Chiral Rabi model with a Stark term and a Kerr term: bounds on ⟨σz⟩

A doublet (σz = ±1, σ₊ = σ₋† = |↑⟩⟨↓|) couples to untruncated oscillators a and b. In units of a's quantum,
H = a†a + 2b†b + 0.25σz a†a + 0.2a†²a² + 0.4(aσ₊ + a†σ₋) + 0.4(b†σ₊ + bσ₋).
Enclose ⟨σz⟩ in the lowest of the states that H connects to |0,0,↓⟩ (no quanta in a, none in b).

Bounds are rounded outwards (lower ones down, upper ones up), and pivots are rounded down. Widths come from the printed numbers.

aσ₊ annihilates |0,0,↓⟩, and b†σ₊ and a†σ₋ alternately generate |0,0,↓⟩, |0,1,↑⟩, |1,1,↓⟩, |1,2,↑⟩, |2,2,↓⟩, …. In this chain d(n) = ⟨n|H|n⟩ and β(n) = ⟨n−1|H|n⟩², counting sites from 0.
|j,j,↓⟩: d(2j) = j + 2j − 0.25j + 0.2j(j−1) = 0.2j² + 2.55j, β(2j) = 0.16j.
|j,j+1,↑⟩: d(2j+1) = j + 2(j+1) + 0.25j + 0.2j(j−1) = 0.2j² + 3.05j + 2, β(2j+1) = 0.16(j+1).
Thus d = 0, 2, 2.75, 5.25, 5.9, 8.9, 9.45, 12.95, … and β = 0, 0.16, 0.16, 0.32, 0.32, 0.48, 0.48, 0.64, ….

The lowest state is a trial state for H + εσz, whose lowest level therefore obeys E(ε) ≤ E(0) + ε⟨σz⟩. So E(0) is needed from above, and E(±ε) from below. The state ψ = (100, −20, 3) has Σψ² = 10409 and Σdψ² = 800 + 24.75 = 824.75, and the links subtract 2(2000√0.16 + 60√0.16) ≥ 1648, so ⟨H⟩ ≤ (824.75 − 1648)/10409 ≤ −0.079. Its own value of σz, (−10000 + 400 − 9)/10409 ≈ −0.923, is no bound.

For ε = 0.05, d(2j) = 0.2j² + 2.55j − 0.05 and d(2j+1) = 0.2j² + 3.05j + 2.05. For any weight q > 0, a link can lower the energy by at most qψ(n)² + (β/q)ψ(n−1)², by a completed square. So H ≥ diag R, with R(n) = d(n) − q(n) − β(n+1)/q(n+1) and q(0) = 0. The weights q(2j) = 2.5j and q(2j+1) = 2.5(j+1) give
R(2j) = 0.2j² + 2.55j − 0.05 − 2.5j − 0.064 = 0.2j² + 0.05j − 0.114,
R(2j+1) = 0.2j² + 3.05j + 2.05 − 2.5(j+1) − 0.064 = 0.2j² + 0.55j − 0.514.
Beyond site 3, R(n) ≥ R(4) = 0.786 ≥ x = −0.1257, so there the pivots of H − x, eliminated inwards by p(n) = d(n) − x − β(n+1)/p(n+1), are at least q(n). From q(4) = 5, rounding down:
p(3): 5.4257 − 0.32/5 → 5.3617
p(2): 2.8257 − 0.32/5.3617 → 2.766
p(1): 2.1757 − 0.16/2.766 → 2.1178
p(0): 0.0757 − 0.16/2.1178 → 0.0001
All are positive, so E(0.05) ≥ −0.1257.

For ε = −0.05, d(2j) = 0.2j² + 2.55j + 0.05 and d(2j+1) = 0.2j² + 3.05j + 1.95. The same q gives R(2j) = 0.2j² + 0.05j − 0.014 and R(2j+1) = 0.2j² + 0.55j − 0.614. Beyond site 3, R(n) ≥ R(4) = 0.886 ≥ x = −0.0332, and from q(4) = 5:
p(3): 5.2332 − 0.32/5 → 5.1692
p(2): 2.8332 − 0.32/5.1692 → 2.7712
p(1): 1.9832 − 0.16/2.7712 → 1.9254
p(0): 0.0832 − 0.16/1.9254 → 0.0001
So E(−0.05) ≥ −0.0332.

Hence ⟨σz⟩ ≥ (−0.1257 + 0.079)/0.05 = −0.934 and ⟨σz⟩ ≤ (−0.079 + 0.0332)/0.05 = −0.916. With more digits in the energies:
last site kept | ε | lower | upper | width/range of σz
1 | ±0.1 | −0.955 | −0.893 | 0.031
1 | ±0.01 | −1.17 | −0.68 | 0.25
1 | ±0.001 | −3.29 | 1.44 | 2.4
3 | ±0.1 | −0.932 | −0.917 | 0.0075
3 | ±0.01 | −0.9255 | −0.9239 | 8.0e-4
3 | ±0.001 | −0.9254 | −0.9240 | 7.0e-4
5 | ±0.1 | −0.932 | −0.917 | 0.0075
5 | ±0.01 | −0.9254 | −0.9239 | 7.5e-4
5 | ±0.001 | −0.92475 | −0.92460 | 7.5e-5

The curvature −E″(0) ≈ 0.14 adds about 0.14|ε| to the width at small ε, while errors in the energies are divided by |ε|. From the row with last site 5 and ε = ±0.001, −0.92475 ≤ ⟨σz⟩ ≤ −0.92460.